Young-diagram inequalities for an SU(3) strip with five sites and one triangle per cell

For each n ∈ ℤ, the sites aₙ, bₙ, cₙ, dₙ and fₙ have three states (colours), P swaps two sites, and

H = Σₙ [2 [P(aₙ, bₙ) + P(bₙ, cₙ) + P(aₙ, cₙ) + P(dₙ, fₙ)] + P(bₙ, dₙ) + P(fₙ, bₙ₊₁)].

Bound the ground-state energy per cell, e, in exact rationals.

Bounds and percentage ranges are rounded outwards (lower ends down, upper ends up), but values after ≈ are rounded to the nearest. The gap and percentages come from the printed bounds.

Averaged over n, let x = ⟨P(aₙ, bₙ) + P(bₙ, cₙ)⟩/2, y = ⟨P(aₙ, cₙ)⟩, z = ⟨P(bₙ, dₙ) + P(fₙ, bₙ₊₁)⟩/2 and u = ⟨P(dₙ, fₙ)⟩, so that e = 4x + 2y + 2z + 2u. A block here is two groups of sites, with one coupling inside each and one between them. The sum P(A) of all swaps in a group equals Σ(column − row) over the boxes of its Young diagram, which has at most three rows and is written by row lengths. The swaps across are P(A; B) = P(A ∪ B) − P(A) − P(B), and α⊗β → γ gives the diagrams of A, B and A ∪ B. A block's lowest level, averaged over its images under the lattice's symmetries, is a linear inequality on the means, and a linear program combines these.

Single bonds give x ≥ −1, y ≥ −1, z ≥ −1 and u ≥ −1, so e ≥ −4 − 2 − 2 − 2 = −10. Such blocks of three gain nothing in x, y, z and u alone.

Blocks of four sites:
- P(a₁, c₁, d₁; b₁) is least for [21]⊗[1] → [211], at −2 − 0 = −2, so 2x + z ≥ −2 (the last optimum had −3).
Then e = 2(2x + z) + 2y + 2u ≥ −4 − 2 − 2 = −8. An optimal point is x = −2/3, y = −1, z = −2/3, u = −1. Such blocks of five or six gain nothing in x, y, z and u alone.

All two-group blocks of up to six among seven consecutive sites (ordered a₁, b₁, c₁, d₁, f₁, a₂, …), with 15 unknowns, stay at −8.

From above, take products of antisymmetrized blocks. A swap is −1 inside one, and between blocks its mean is the chance of equal colours. Periods of 1 and 2 cells were searched.
- Single sites, repeated every cell: give colour 1 to a₁, d₁, colour 2 to b₁ and colour 3 to c₁, f₁. Then x = 0, y = 0, z = 0 and u = 0, so e ≤ 0.
- Pairs, repeated every cell: antisymmetrize a₁c₁ in colours {1, 2} and d₁f₁ in colours {1, 2}; give colour 3 to b₁. Then x = 0, y = −1, z = 0 and u = −1, so e ≤ −4.
- Up to three sites, repeated every cell: antisymmetrize a₁b₁c₁ in a singlet and d₁f₁ in colours {1, 2}. Then x = −1, y = −1, z = 1/3 and u = −1, so e ≤ −22/3 ≈ −7.3333.

Numerically, weighted clusters of 9 sites certify e ≥ −7.610 (0.3 s for the best cluster tried), and a matrix-product state of bond dimension 32 certifies e ≤ −7.576 (1 s). The gap between the rational bounds −8 and −22/3 is 0.667, about 6.1% of the best upper bound's depth below the infinite-temperature energy of 10/3. By the numerical bounds, the rational lower bound's own error is 58 to 64% of that gap.

The matrix-product state has x = −0.949, y = −1.000, z = 0.083 and u = −0.973 (uncertified). Its excess over −8 is the sum of each inequality's slack times its multiplier:

inequality | slack | multiplier | product
2x + z ≥ −2 | 0.185 | 2 | 0.370
y ≥ −1 | 0.000 | 2 | 0.000
u ≥ −1 | 0.027 | 2 | 0.054

These products, from the rounded means, add up to 0.424.

With coupling J on the x, y and u bonds, e = 2Jx + Jy + 2z + Ju. Other blocks then matter too:
- P(f₁, a₂, d₂; b₂) is least for [21]⊗[1] → [211], at −2 − 0 = −2, so x + 2z ≥ −2.
- P(f₁, a₂, c₂, d₂; b₂) is least for [22]⊗[1] → [221], at −2 − 0 = −2, tied with [31]⊗[1] → [311], so x + z ≥ −1.

J | optimal x, y, z, u | e ≥
0 to 1 | 0, −1, −1, −1 | −2 − 2J
1 to 4 | −1, −1, 0, −1 | −4J